Replacing the long-range repulsion in a C₈H₈ non-Kekulé diradical with one square by a short-range lower bound

The molecule is C₈H₈, with the SMILES [CH2]C([CH2])=CC1=CC=C1. Its eight carbons, numbered in that order, have one π orbital each, and the eight bonds are 1–2–3, 4–5–6–7–8, 2–4 and 5–8. The Hamiltonian is H = −t Σ hᵢⱼ + U Σ nᵢ↑nᵢ↓ + Σ Vᵢⱼ(nᵢ − 1)(nⱼ − 1), where hᵢⱼ = Σσ (c†ᵢσ cⱼσ + h.c.) hops along a bond. Here t = 2.4 eV and U = 11.26 eV. The geometry is idealized as flat, with bonds of 1.4 Å, regular rings, radial bonds from the rings and 120° angles in the chains; 1–2–4–5 and 2–4–5–8 are trans. The last sum has each pair of atoms once. At r Å apart, Vᵢⱼ is Ohno's form U/√(1 + (Ur/14.4)²) rounded to 0.01 eV, which at the shortest distances gives 7.59 eV at 1.40 Å, 6.11 eV at 1.98 Å and 5.25 eV at 2.425 Å.

E₀ is the lowest energy of this finite Pariser–Parr–Pople model with eight π electrons. How much of the repulsion can a short-range model keep, while staying below it as an operator?

Bounds are rounded outwards (lower ones down, upper ones up), and the uniform repulsion W is rounded down. Errors come from the printed numbers.

Up to one-body terms the repulsion is ½Σᵢⱼ Vᵢⱼnᵢnⱼ, with Vᵢᵢ = U. Its rows are:
atom 1: 11.26, 7.59, 5.25, 5.25, 3.67, 3.08, 2.50, 2.79
atom 2: 7.59, 11.26, 7.59, 7.59, 5.25, 4.30, 3.24, 3.60
atom 3: 5.25, 7.59, 11.26, 5.25, 4.68, 4.70, 3.31, 3.30
atom 4: 5.25, 7.59, 5.25, 11.26, 7.59, 4.99, 3.98, 4.99
atom 5: 3.67, 5.25, 4.68, 7.59, 11.26, 7.59, 6.11, 7.59
atom 6: 3.08, 4.30, 4.70, 4.99, 7.59, 11.26, 7.59, 6.11
atom 7: 2.50, 3.24, 3.31, 3.98, 6.11, 7.59, 11.26, 7.59
atom 8: 2.79, 3.60, 3.30, 4.99, 7.59, 6.11, 7.59, 11.26

Put xᵢ = nᵢ − 1, so that Σxᵢ = 0; all eigenvalues below are on such neutral vectors. If V − W is positive semidefinite on them, dropping ½x·(V − W)x can only lower the energy. This is Onsager's argument, and it leaves the repulsion W and a one-body potential. The simpler model's ground state, tried in the full H, also gives an upper bound. A uniform on-site W can be as large as V's least eigenvalue, 1.909 eV, whose charge pattern is (0.05, −0.31, 0.07, 0.40, −0.62, 0.37, −0.32, 0.34). With W = 1.9 eV, the dropped term's mean in H's numerical ground state is spread over V's eigenvectors as follows.

eigenvalue v | ⟨x²⟩ along it | ½(v − 1.9)⟨x²⟩
1.909 | 0.5955 | 0.003
2.326 | 0.5176 | 0.110
3.619 | 0.4676 | 0.402
4.743 | 0.2982 | 0.424
6.268 | 0.2542 | 0.555
7.094 | 0.2019 | 0.524
16.095 | 0.0697 | 0.495

A small semidefinite program then chooses, for each of two ranges, a W that is positive semidefinite on neutral vectors and makes that mean nearly least, and V − W ⪰ 0 is checked exactly after rounding. The table has each entry where some W isn't 0.

atom or pair | V | W on-site | W up to one bond
1 | 11.26 | 6.13 | 5.06
2 | 11.26 | 0.81 | 4.55
3 | 11.26 | 5.18 | 5.33
4 | 11.26 | 3.40 | 4.31
5 | 11.26 | 0.68 | 2.40
6 | 11.26 | 2.02 | 3.98
7 | 11.26 | 2.82 | 6.33
8 | 11.26 | 2.16 | 5.06
1–2 | 7.59 | 0 | 1.61
2–3 | 7.59 | 0 | 1.64
2–4 | 7.59 | 0 | 1.32
4–5 | 7.59 | 0 | 0.83
5–6 | 7.59 | 0 | 0.32
5–8 | 7.59 | 0 | 0.48
6–7 | 7.59 | 0 | 1.74
7–8 | 7.59 | 0 | 2.31

Each interacting model's energy is certified by Cholesky factorization in every spin sector, in about 2.7 s. The best determinant found, with Sᶻ = 1, gives −14.392 eV, which is 0.769 eV above the last row's upper bound. Errors are measured from that bound, as shares of this correlation energy.

W | largest eigenvalue of V − W | dropped term's mean in H's state | Σ⟨nᵢ↑nᵢ↓⟩ in the simpler model | E₀ ≥ | E₀ ≤ | lower bound's error
none (Hartree) | 16.10 | 4.797 | degenerate | −21.258 | – | 793%
uniform on-site | 14.20 | 2.513 | 1.51 | −18.163 | −14.540 | 390%
on-site | 13.24 | 1.696 | 1.38 | −17.154 | −14.786 | 259%
up to one bond | 8.80 | 0.804 | 1.30 | −16.043 | −15.071 | 115%
all of V | 0.00 | 0.000 | 1.20 | −15.162 | −15.161 | –

Cutting V off in the fluctuations x, while keeping the one-body potential, isn't safe. Taking U alone or U and the bonds' Vᵢⱼ as W leaves least eigenvalues of −9.35 and −9.70 eV in V − W, and gives energies of about −9.010 and −19.153 eV, the first of which is above E₀.